Four bosons on a ring with a barrier

Four bosons (ħ = m = 1) move in the continuum on a ring of circumference 8, with −4 ≤ x ≤ 4, in the potential v(x) = χ[−0.25, 0.25], where χ is 1 on its interval and 0 elsewhere. They have the Rydberg-dressed repulsion w(r) = 0.5/[1 + (r/2)⁶] along the chord r = (8/π)|sin(πΔx/8)|. E is the lowest level without flux. What does a flux Φ of half a quantum do?

Bounds, including those on w and one-particle levels, are rounded outwards (lower ones down, upper ones up). Tabulated gaps come from the printed numbers.

The lowest one-particle levels are:
Φ | orbital | free wavenumber | energy to first order in v | certified at least
0 | 1 | 0 | 0 + 0.063 | 0.037
0 | 2, 3 | ±(1/4)π | 0.308 + 0.063 ± 0.061 | 0.309, 0.420
½ | 1, 2 | ±(1/8)π | 0.077 + 0.063 ± 0.062 | 0.077, 0.168
Dropping w gives E ≥ 4 × 0.037 = 0.148, and w ≥ w(8/π) ≥ 0.095 for each of six pairs raises that to 0.718.

A preliminary trial state gives E ≤ 1.93. Bazley's inequality w ≥ P[P(w + c)⁻¹P]⁻¹P − c holds for any projection P and shift c > 0. If P keeps the orbital products with energy under the cutoff 1.93 + 6c, all others stay at or above 1.93, and a finite matrix gives the bound. Projected singly, the pairs in the orbitals (1,1,1,1), even or odd under exchange, would trade means for harmonic means:
pair | number | ⟨w⟩ | 1/⟨1/(w + 0.2)⟩ − 0.2
(1,1) even | 6 | 0.329 | 0.274
First order is about 0.148 + 6 × 0.329 ≈ 2.122. The cutoff 3.13 keeps 46 states and gives 1.921. The best trial state's main configurations in the first eight orbitals have these uncertified weights.
orbitals | energy | in that matrix's lowest state | in the best trial state
(1,1,1,1) | 4 × 0.037 = 0.148 | 0.8034 | 0.8047
(1,1,1,3) | 3 × 0.037 + 0.420 = 0.531 | 0.0874 | 0.0871
(1,1,2,2) | 2 × 0.037 + 2 × 0.309 = 0.692 | 0.0755 | 0.0751
(1,1,3,3) | 2 × 0.037 + 2 × 0.420 = 0.914 | 0.0207 | 0.0206
(2,2,2,2) | 4 × 0.309 = 1.236 | 0.0046 | 0.0045
(1,3,3,3) | 0.037 + 3 × 0.420 = 1.297 | 0.0033 | 0.0031
(1,2,2,3) | 0.037 + 2 × 0.309 + 0.420 = 1.075 | 0.0013 | 0.0013
all others | – | 0.0038 | 0.0036

Rayleigh–Ritz gives upper bounds, and gaps are relative to w's effect, 1.78.
c | cutoff | states | lower | upper | gap | time
0.2 | 3.13 | 46 | 1.9218 | 1.9276 | 0.33% | 30 ms
0.7 | 6.13 | 155 | 1.92666 | 1.92692 | 0.015% | 40 ms
1.5 | 10.93 | 426 | 1.926831 | 1.926883 | 0.0029% | 0.099 s
3 | 19.93 | 1273 | 1.926859 | 1.926879 | 0.0011% | 0.79 s
So 1.926859 ≤ E ≤ 1.926879. Even without w, the enclosures of the orbital energies would leave a gap of 1.3×10⁻⁵. The trial state has ⟨Σw⟩ ≈ 1.67 and largest natural occupations 3.736, 0.174, 0.087, 0.001.

The same method encloses the other state.
state | bound without w | main orbitals and weight | lower | upper | minus E
lowest level at Φ = ½ | 0.308 | (1,1,1,1), 42% | 2.1836830 | 2.1836931 | [0.2568040, 0.2568341]
The flux raises the ground state by between 0.2568040 and 0.2568341.

Other repulsions give:
w | ground state at Φ = 0 | at Φ = ½ | shift
0.05/[1 + (r/2)⁶] | [0.34595, 0.34598] | [0.52814, 0.52815] | [0.18216, 0.18220]
0.125/[1 + (r/2)⁶] | [0.62644, 0.62647] | [0.83814, 0.83816] | [0.21167, 0.21172]
0.25/[1 + (r/2)⁶] | [1.07404, 1.07407] | [1.31445, 1.31447] | [0.24038, 0.24043]
0.75/[1 + (r/2)⁶] | [2.74907, 2.74916] | [3.00629, 3.00637] | [0.25713, 0.25730]